Antiferromagnetic spin-1 bosons on the chain at filling 1/2

Each site of the infinite chain holds any number of spin-1 bosons, with Cartesian components a, b, c, total number n and total spin S. A site has 2 neighbours.
H = −Σ_⟨ij⟩ K_ij + Σ u_i, with K_ij = a_i†a_j + b_i†b_j + c_i†c_j + h.c. and u = (5/2)n(n − 1) + (5/8)(S² − 2n).
Bound e, the lowest energy per site at mean density ⟨n⟩ = 1/2.

Bounds and percentage ranges are rounded outwards (lower ends down, upper ends up). Gaps and other percentages come from the printed numbers.

Anderson's bound writes H as a sum of overlapping cluster Hamiltonians h, each at least its lowest level. A chemical potential handles the density: replacing u by v = u + n shifts e by 0.5. Each h conserves N = Σ n, so small N can be diagonalized (levels at or near the minimum are rounded down, to certified floors). For the tail of large N, h is bounded by a sum of one-site floors, since ±K_ij ≤ n_i + n_j, and S² ≥ 0 gives u ≥ −(15/4)n + (5/2)n².
A bond has h = −K₁₂ + ½(v₁ + v₂). For N = 0…3 the lowest levels are 0, −0.5001, −0.47, 0.92. For whole n the floor is 1.25n² − 2.375n ≥ 2n − 3.75 on each end, so h ≥ 2N − 7.5, which is at least 0.5 from N = 4 on. So e ≥ −0.5 − 0.5001 ≥ −1.001.

Trial states bound e from above. The best Gutzwiller product of one-site states that was found has probabilities P(0), P(1), … ≈ 0.534, 0.432, 0.033, 0.001, <0.001, … with a condensate amplitude of 0.65. From its unrounded amplitudes, on-site energy 0.1394 and hopping −0.8463 give e ≤ −0.706. Products of clusters of 2 sites, holding 1/2 of the bonds, give −0.736. Matrix-product states of bond dimension 2, 4 and 8 give −0.780, −0.792 and −0.803.

In the table, a cluster's bonds first have equal weights within a class, each with its share of its ends. Then each u, n and bond gets its own weight. The chemical potential is optimized for every entry. Sectors up to the listed N are certified one by one, on symmetric states, which hold the lowest level by Perron–Frobenius. A star is all the bonds at one site. Gaps from the reweighted bounds to −0.803 are relative to T = 0.894, the size of the hopping energy in the matrix-product state.
clusters | sites | N ≤ | states in the largest sector | e ≥ (equal) | e ≥ (reweighted) | gap | seconds
bonds | 2 | 11 | 2184 | −1.001 | −1.001 | 22% | 0.3
stars | 3 | 7 | 3312 | −0.898 | −0.898 | 11% | 0.4
4 consecutive sites | 4 | 8 | 37854 | −0.897 | −0.891 | 9.8% | 6

Once averaged over the lattice's symmetries, a state has the same ⟨n⟩, ⟨u⟩ and ⟨K⟩ throughout each class, and reweighting exploits that. The optimum of the equally weighted 4 consecutive sites has these uncertified averages:
part | averages | its best share of the class's u or K
α: 2 sites of degree 1 | ⟨n⟩ = 0.50, ⟨u⟩ = 0.049 | 0.16
β: 2 sites of degree 2 | ⟨n⟩ = 0.50, ⟨u⟩ = 0.075 | 0.84
2 bonds α–β | ⟨K⟩ = 0.98 | 0.50
1 bond β–β | ⟨K⟩ = 0.93 | 0.50
After reweighting, ⟨u⟩ = 0.073 to 0.074 on sites and ⟨K⟩ = 0.96 on bonds. Leaving the weights of n, of u or of the bonds unoptimized gives −0.892, −0.895 or −0.895. With all weights free, also making equivalent sites agree on every P(n) up to n = 4 adds nothing visible. At the reweighted optimum (−0.891) the 4-site cluster has N = 2, and P(n) ≈ 0.529, 0.441, 0.030, <0.001, … on a site of degree 2, against 0.528, 0.444, 0.028, <0.001, … in the matrix-product state. Thus −0.891 ≤ e ≤ −0.803, and the Gutzwiller bound is too high by 10% to 21% of T.

With the hopping scaled by s, using reweighted stars:
s | e ≥ | Gutzwiller e ≤
1/4 | −0.198 | −0.140
1/2 | −0.422 | −0.309
3/4 | −0.657 | −0.500
5/4 | −1.142 | −0.922
3/2 | −1.388 | −1.145
2 | −1.882 | −1.604
As e is concave in s, the true hopping energy at s = 1 is at least (−1.882 + 0.803)/1 = −1.079 and at most (−0.803 + 0.198)/0.75 < −0.806.